Local energies for Rydberg atoms with blockade on a triangle with a tail

The bonds ⟨ij⟩ are 1–2, 1–3, 2–3, 3–4. Each atom is 0 or 1 (excited, at energy δ), and bonded atoms are never both excited. Each allowed flip has amplitude −g. Enclose the lowest eigenvalue E₀ for
  (a) g = 3; δ = −2
  (b) g = 1; δ = 4
  (c) g = 2 on site 3 and 3 elsewhere; δ = 0 on site 3 and −3 elsewhere

Bounds are rounded outwards (lower ones down, upper ones up). Percentages come from the rounded numbers as printed.

(a) No off-diagonal element is positive, so by Perron–Frobenius some ground state is nonnegative and has every symmetry. Up to the site permutation (1 2), the amplitudes (with their weights) are ψ₁ on 0000 (1), ψ₂ on 1000 (2), ψ₃ on 0010 (1), ψ₄ on 0001 (1), ψ₅ on 1001 (2). The weight w counts the configurations that share an amplitude. H is symmetric for the squared norm Σ wψ², and ⟨H⟩ = Σ wψ(Hψ)/Σ wψ². On the amplitudes, H acts as
  (Hψ)₁ = −6ψ₂ − 3ψ₃ − 3ψ₄
  (Hψ)₂ = −3ψ₁ − 2ψ₂ − 3ψ₅
  (Hψ)₃ = −3ψ₁ − 2ψ₃
  (Hψ)₄ = −3ψ₁ − 2ψ₄ − 6ψ₅
  (Hψ)₅ = −3ψ₂ − 3ψ₄ − 4ψ₅
The row sums are −12, −8, −5, −11, −10, so E₀ ≥ −12 (Gershgorin).

For any positive ψ, the lowest level is a weighted average of the entry-by-entry ratios Hψ/ψ, as the overlap of ψ with that nonnegative ground state shows. So the least ratio is a lower bound (Barta), while ⟨H⟩ is an upper bound. ψ = (4, 3, 2, 5, 4) gives Hψ = (−39, −30, −16, −46, −40), with ratios −9.75, −10, −8, −9.2, −10. The least gives E₀ ≥ −10, and ⟨H⟩ = (−156 − 180 − 32 − 230 − 320)/(16 + 18 + 4 + 25 + 32) = −918/95 ≤ −9.6631.

ψ = (13, 10, 5, 15, 13) gives Hψ = (−120, −98, −49, −147, −127), with ratios of about −9.23, −9.8, −9.8, −9.8, −9.77. The least gives E₀ ≥ −49/5 = −9.8, and ⟨H⟩ = (−1560 − 1960 − 245 − 2205 − 3302)/(169 + 200 + 25 + 225 + 338) = −9272/957 ≤ −9.6886.

ψ = (72, 58, 29, 88, 77) gives Hψ = (−699, −563, −274, −854, −746), with ratios of about −9.71, −9.71, −9.45, −9.70, −9.69. The least gives E₀ ≥ −233/24 ≥ −9.7084, and ⟨H⟩ = (−50328 − 65308 − 7946 − 75152 − 114884)/(5184 + 6728 + 841 + 7744 + 11858) ≤ −9.6930.

Hence −9.7084 ≤ E₀ ≤ −9.6930, a gap of 0.27% of the trial energy's depth below the best unsymmetrized configuration (at −4). Numerically (uncertified) E₀ ≈ −9.6932, so the lower bound has 99% of the slack.

(b) Now
  (Hψ)₁ = −2ψ₂ − ψ₃ − ψ₄
  (Hψ)₂ = −ψ₁ + 4ψ₂ − ψ₅
  (Hψ)₃ = −ψ₁ + 4ψ₃
  (Hψ)₄ = −ψ₁ + 4ψ₄ − 2ψ₅
  (Hψ)₅ = −ψ₂ − ψ₄ + 8ψ₅
The row sums are −4, 2, 3, 1, 6, so E₀ ≥ −4.

ψ = (4, 1, 1, 2, 1) gives Hψ = (−5, −1, 0, 2, 5), with ratios −1.25, −1, 0, 1, 5. The least gives E₀ ≥ −5/4 = −1.25, and ⟨H⟩ = (−20 − 2 + 4 + 10)/(16 + 2 + 1 + 4 + 2) = −0.32.

ψ = (17, 4, 4, 4, 1) gives Hψ = (−16, −2, −1, −3, 0), with ratios of about −0.94, −0.5, −0.25, −0.75, 0. The least gives E₀ ≥ −16/17 ≥ −0.9412, and ⟨H⟩ = (−272 − 16 − 4 − 12)/(289 + 32 + 16 + 16 + 2) = −304/355 ≤ −0.8563.

ψ = (87, 19, 18, 20, 5) gives Hψ = (−76, −16, −15, −17, 1), with ratios of about −0.87, −0.84, −0.83, −0.85, 0.2. The least gives E₀ ≥ −76/87 ≥ −0.8736, and ⟨H⟩ = (−6612 − 608 − 270 − 340 + 10)/(7569 + 722 + 324 + 400 + 50) = −1564/1813 ≤ −0.8626.

Hence −0.8736 ≤ E₀ ≤ −0.8626, a gap of 1.3% of the trial energy's depth below the best unsymmetrized configuration (at 0). Numerically E₀ ≈ −0.8635, so the lower bound has 92% of the slack.

(c) Now
  (Hψ)₁ = −6ψ₂ − 2ψ₃ − 3ψ₄
  (Hψ)₂ = −3ψ₁ − 3ψ₂ − 3ψ₅
  (Hψ)₃ = −2ψ₁
  (Hψ)₄ = −3ψ₁ − 3ψ₄ − 6ψ₅
  (Hψ)₅ = −3ψ₂ − 3ψ₄ − 6ψ₅
The row sums are −11, −9, −2, −12, −12, so E₀ ≥ −12.

ψ = (4, 4, 1, 6, 6) gives Hψ = (−44, −42, −8, −66, −66), with ratios −11, −10.5, −8, −11, −11. The least gives E₀ ≥ −11, and ⟨H⟩ = (−176 − 336 − 8 − 396 − 792)/(16 + 32 + 1 + 36 + 72) = −1708/157 ≤ −10.8789.

ψ = (57, 55, 11, 89, 88) gives Hψ = (−619, −600, −114, −966, −960), with ratios of about −10.86, −10.91, −10.36, −10.85, −10.91. The least gives E₀ ≥ −120/11 ≥ −10.9091, and ⟨H⟩ = (−35283 − 66000 − 1254 − 85974 − 168960)/(3249 + 6050 + 121 + 7921 + 15488) ≤ −10.8888.

Hence −10.9091 ≤ E₀ ≤ −10.8888, a gap of 0.42% of the trial energy's depth below the best unsymmetrized configuration (at −6). Numerically E₀ ≈ −10.8891, so the lower bound has 99% of the slack.